Closed-walk bounds for the Γ-matrix Kitaev model on the bond-decorated trellis lattice, K = (1, 1, 1)

Spins 3/2, each with five anticommuting Hermitian matrices Γ that square to 1, sit on the infinite trellis lattice with an extra site on every bond. Its 2D cell has seven sites (A1, A2, B1, B2, C1, C2, D), and B2(1,0) is B2 shifted by (1,0) cells. Each cell's ten bonds form three symmetry classes:
class 1, K₁ = 1: A1–B2, A1–B2(1,0), A2–B1, A2–B1(−1,0) (making chains)
class 2, K₂ = 1: A1–C1, A1–C2, A2–C1, A2–C2(−1,0) (making chains)
class 3, K₃ = 1: A1–D, A2–D(0,−1) (making three-site paths)
A site uses a different Γ for each of its bonds in H = Σ K ΓᵢΓⱼ. Bound the ground-state energy per site, e, without assuming a flux sector.

Bounds are rounded outwards (lower ones down, upper ones up), and any percentage after “over” down. Gaps come from the printed bounds.

Kitaev's mapping turns H into free Majorana fermions with conserved bond signs uᵢⱼ = −uⱼᵢ = ±1. For the best signs, e = −⟨|ε|⟩/2, averaged over the eigenvalues ε of Mᵢⱼ = iKuᵢⱼ. Row sums show |ε| ≤ 5. The moments μₙ = ⟨εⁿ⟩ count closed walks, and odd loops cancel against their reverses. Let w₁, w₂, w₃, w₄, w₅ be the mean product of iu around these loops, from −1 (π flux) to 1:
w₁: A1–C1–A2–B1–A2(1,0)–C2, two hexagons a cell
w₂: A1–C1–A2–B1–A2(1,0)–C1(1,0)–A1(1,0)–B2(1,0), two octagons a cell
w₃: A1–D–A2(0,1)–B1(0,1)–A2(1,1)–D(1,0)–A1(1,0)–B2(1,0), one octagon a cell
w₄: A1–C1–A2–B1–A2(1,0)–B1(1,0)–A2(2,0)–C2(1,0)–A1(1,0)–B2(1,0), two decagons a cell
w₅: A1–C2–A2(1,0)–C1(1,0)–A1(1,0)–D(1,0)–A2(1,1)–B1(0,1)–A2(0,1)–D, two decagons a cell
With ΣK² = 5 at A1, 2 at B1, 2 at C1 and 2 at D,
  μ₂ = 20/7
  μ₄ = 120/7
  μ₆ = 800/7 + (24/7)w₁
  μ₈ = 5680/7 + (480/7)w₁ + (32/7)w₂ + (16/7)w₃
  μ₁₀ = 6000 + (6480/7)w₁ + (800/7)w₂ + (400/7)w₃ + (40/7)w₄ + (40/7)w₅

Per cell, M maps the amplitudes of five B, C and D sites onto only two A sites, so 3/7 of the modes are zero in every sector. Leaving those out makes μ₀ = 4/7. Cauchy–Schwarz gives e ≥ −√(μ₀μ₂)/2 ≥ −0.6389. An even polynomial that touches t = |ε| from above at 2 and 3 uses more:
  1116 + 583t² − 32t⁴ + t⁶ − 1500t = (t − 2)²(t − 3)²(31 + 10t + t²) ≥ 0.
Averaging gives 1500⟨|ε|⟩ ≤ 13084/7 + (24/7)w₁, which is at most 13108/7, at w₁ = 1. So e ≥ −3277/5250 > −0.6242.

For a trial sector, take u = 1 along each bond as listed, but −1 on A1–B2(1,0), A2–B1 and A2(0,1)–C2(−1,1), repeated by (2,0) and (1,−1). Then w₁ = 1, w₂ = 1, w₃ = −1, w₄ = 1 and w₅ = −1, and this sector has μ₄ = 120/7 and μ₆ = 824/7. Hölder's inequality gives e ≤ −√(μ₂³/μ₄)/2 ≤ −0.5832, and polynomials under |ε| of degree 8, 12, 16 and 60 give −0.6194, −0.6228, −0.6231 and −0.6231. An uncertified band sum is −0.6232.

Any even polynomial above |ε| on [0, 5] bounds e from below once every loop is given its worst flux. A linear program picks one of each degree, and Sturm's theorem checks it. The last two columns describe the uncertified optimum, and like the gap they use the loop relations.
degree | loop types | e ≥ | with loop relations | relative gap to −0.6231 | touches at t | w₁, w₂, w₃, w₄
2 | 0 | −0.6389 | −0.6389 | 2.5% | 2.2 | –
4 | 0 | −0.6327 | −0.6327 | 1.5% | 2.2, 5.0 | –
6 | 1 | −0.6238 | −0.6238 | 0.11% | 1.8, 2.8 | 1
8 | 3 | −0.6238 | −0.6237 | 0.096% | 1.8, 2.8, 5.0 | 1, 1, −1
10 | 5 | −0.6238 | −0.6232 | 0.016% | 1.7, 2.3, 2.9 | 1, 1, −1, 1
12 | 10 | −0.6236 | −0.6232 | 0.016% | 1.7, 2.3, 2.9, 5.0 | 1, 1, −1, 1
14 | 19 | −0.6236 | −0.6232 | 0.016% | 1.6, 2.1, 2.6, 3.0 | 1, 1, −1, 1
16 | 49 | −0.6236 | −0.6232 | 0.016% | 1.6, 2.1, 2.6, 3.0 | 1, 1, −1, 1
18 | 109 | −0.6236 | −0.6232 | 0.016% | 1.6, 1.9, 2.3, 2.4, 2.8, 3.0 | 1, 1, −1, 1
Two loops of type 1 merge into one of type 2, whose sign is their product. That relation requires 2w₁ − w₂ ≤ 1. Without the relations, the optimum at degree 8 has w₁ = 1 and w₂ = −1, which makes the left side 3.

The best lower bound is the table's entry for degree 10 with loop relations, from a separate polynomial that isn't printed. So −0.6232 ≤ e ≤ −0.6231. At degree 18 with the loop relations, w₁ ≤ 0.88 would force e ≥ −0.6230, so over 94% of those hexagons have zero flux; and w₂ ≤ 0.77 would force e ≥ −0.6230, so over 88% of those octagons have zero flux; and w₃ ≥ 0.07 would force e ≥ −0.6230, so over 46% of those octagons have π flux. Only w₁, w₂ and w₃ were tested in this way.